Order of two Bloch levels at R in a simple cubic lattice with space group Pm3̄m

A particle in the infinite continuum has H = −∇² + V, with

V = −0.1 C₁ + 0.05 C₂
C₁ = cos x + cos y + cos z
C₂ = cos(x + y) + cos(x − y) + cyclic

Lengths are in units of a/2π and energies of (2πħ/a)²/2m, for a cube of side a. Reciprocal vectors G = (h, j, l) have integer entries, and |G|² = h² + j² + l².

At Bloch vector k = (1/2, 1/2, 1/2), sector A is even under (x, y, z) → (−y, −x, z) and (−z, y, −x), and odd under (−x, y, z). Sector B is even under (−z, y, −x) and (−z, x, y). Bound their lowest levels, E_A and E_B, and Δ = E_B − E_A. “+ cyclic” adds the two images, under x → y → z → x, of all the terms before it in its sum.

Bounds are rounded outwards (lower ones down, upper ones up). Percentages, and bounds on Δ for this V, come from the printed numbers.

Term by term V ≥ −(0.1×3 + 0.05×6) = −0.6, and subdividing the cell proves V ≥ v = −0.201.

Sector A has symmetrized waves of kinetic energy 0.75, 2.75, 4.75, …, of which six are needed.

function | kinetic energy t | mean square
f₁ = sin(x/2) sin(y/2) sin(z/2) | 0.75 | 1/8
f₂ = sin(3x/2) sin(y/2) sin(z/2) + cyclic | 2.75 | 3/8
f₃ = sin(3x/2) sin(3y/2) sin(z/2) + cyclic | 4.75 | 3/8
f₄ = sin(5x/2) sin(y/2) sin(z/2) + cyclic | 6.75 | 3/8
f₅ = sin(3x/2) sin(3y/2) sin(3z/2) | 6.75 | 1/8
f₆ = sin(5x/2) sin(3y/2) sin(z/2) + sin(5x/2) sin(y/2) sin(3z/2) + cyclic | 8.75 | 3/4

C₁f₁ = −(3/2) f₁ + (1/2) f₂
C₂f₁ = (3/2) f₁ − f₂ + (1/2) f₃
Vf₁ = 0.225 f₁ − 0.1 f₂ + 0.025 f₃
C₁f₂ = (3/2) f₁ − f₂ + f₃ + (1/2) f₄
C₂f₂ = −3 f₁ + (3/2) f₂ − f₃ − f₄ + (3/2) f₅ + (1/2) f₆
Vf₂ = −0.3 f₁ + 0.175 f₂ − 0.15 f₃ − 0.1 f₄ + 0.075 f₅ + 0.025 f₆

So f₁ has energy θ = 0.75 + 0.225 = 0.975, and squared couplings (after normalization) w₂ = 0.1²×3 = 0.03 and w₃ = 0.025²×3 = 0.001875. Orthogonal to f₁ and f₂, H ≥ t + v ≥ 4.75 − 0.201 = 4.549. So E = 0.9594 is a lower bound if the Schur complement of H − E on f₁ and f₂ is nonnegative. Each other function lowers that by at most the product of its couplings over t + v − E, which leaves 1/8 × [[a, b], [b, c]], with
a = 0.0156 − 0.001875/3.5896 ≥ 0.01507
c = 5.8968 − 0.0675/3.5896 − 0.035625/5.5896 − 0.00375/7.5896 ≥ 5.87112
|b| = |−0.3 + 0.01125/3.5896| ≤ 0.29687
As a > 0 and ac ≥ b², E_A ≥ 0.9594. From above, f₁ + u f₂ has energy (0.975 − 0.6 u + 8.775 u²)/(1 + 3 u²), and u = 0.051 gives E_A ≤ 0.9598.

Sector B starts at t = 0.75, 2.75, 4.75, …, of which eight are needed.

function | t | mean square
g₁ = cos(x/2) cos(y/2) cos(z/2) | 0.75 | 1/8
g₂ = cos(3x/2) cos(y/2) cos(z/2) + cyclic | 2.75 | 3/8
g₃ = cos(3x/2) cos(3y/2) cos(z/2) + cyclic | 4.75 | 3/8
g₄ = cos(5x/2) cos(y/2) cos(z/2) + cyclic | 6.75 | 3/8
g₅ = cos(3x/2) cos(3y/2) cos(3z/2) | 6.75 | 1/8
g₆ = cos(5x/2) cos(3y/2) cos(z/2) + cos(5x/2) cos(y/2) cos(3z/2) + cyclic | 8.75 | 3/4
g₇ = cos(5x/2) cos(3y/2) cos(3z/2) + cyclic | 10.75 | 3/8
g₈ = cos(5x/2) cos(5y/2) cos(z/2) + cyclic | 12.75 | 3/8

C₁g₁ = (3/2) g₁ + (1/2) g₂
C₂g₁ = (3/2) g₁ + g₂ + (1/2) g₃
Vg₁ = −0.075 g₁ + 0.025 g₃
C₁g₃ = g₂ + (1/2) g₃ + (3/2) g₅ + (1/2) g₆
C₂g₃ = (3/2) g₁ + g₂ + g₃ + g₄ + (1/2) g₆ + g₇ + (1/2) g₈
Vg₃ = 0.075 g₁ − 0.05 g₂ + 0.05 g₄ − 0.15 g₅ − 0.025 g₆ + 0.05 g₇ + 0.025 g₈

Here θ = 0.75 − 0.075 = 0.675, and w₃ = 0.025²×3 = 0.001875. Keeping g₁ and g₃, with E = 0.6745 below 2.75 − 0.201:
a = 0.0005
c = 12.2265 − 0.0075/1.8745 − 0.03/5.8745 − 0.00375/7.8745 − 0.0075/9.8745 − 0.001875/11.8745 ≥ 12.21599
b = 0.075
As a > 0 and ac ≥ b², E_B ≥ 0.6745. From above, g₁ + u g₃ has energy (0.675 + 0.15 u + 14.25 u²)/(1 + 3 u²), and u = −0.0061 gives E_B ≤ 0.6746.

So far −0.2853 ≤ Δ ≤ −0.2848, which already puts B lower. Now let P project on a sector's n functions of least kinetic energy, listed above or not. Ritz's upper bound ignores the rest. Schur's lower bound keeps the couplings to them, but lowers V to −0.201 among them. Aronszajn's lowers W = V + 0.201 ≥ 0 to WP(PWP)⁻¹PW, and also bounds the second level, which Temple's inequality needs.

sector | n | Ritz (upper) | Schur | Aronszajn | Temple | (upper − best lower)/splitting | time
A | 1 | 0.975 | 0.955 | 0.956 | 0.955 | 6.7% | 5 ms
A | 3 | 0.959504 | 0.959482 | 0.959483 | 0.959443 | 0.0074% | 6 ms
A | 7 | 0.95948420 | 0.95948418 | 0.95948418 | 0.95948416 | 7.0×10⁻⁶% | 4 ms
B | 1 | 0.67500 | 0.67451 | 0.67451 | 0.67399 | 0.17% | 5 ms
B | 3 | 0.67453980 | 0.67453955 | 0.67453955 | 0.67453901 | 8.8×10⁻⁵% | 5 ms
B | 7 | 0.67453957 | 0.67453956 | 0.67453956 | 0.67453953 | 3.5×10⁻⁶% | 5 ms

Hence −0.28494464 ≤ Δ ≤ −0.28494461, and B is lower. Among all the levels at this k (uncertified), E_A is band 8 and E_B is band 4.

First-order perturbation theory gives Δ = −0.3. Second order gives 0.975 − 0.03/2 − 0.001875/4 ≈ 0.9595313 for A, which is provably too high, by about 0.017% of |Δ|. For B it gives 0.675 − 0.001875/4 ≈ 0.6745313, which is provably too low, by about 0.0029% of |Δ|.

With λV in place of V, the two unrounded second-order sums predict Δ ≈ −0.3 λ + 0.015 λ².

λ | predicted | certified Δ
−1 | 0.315 | [0.314, 0.315]
0.25 | −0.0741 | [−0.0741, −0.0740]
0.5 | −0.146 | [−0.147, −0.146]
1 | −0.285 | [−0.285, −0.284]
2 | −0.540 | [−0.541, −0.540]
4 | −0.960 | [−0.968, −0.967]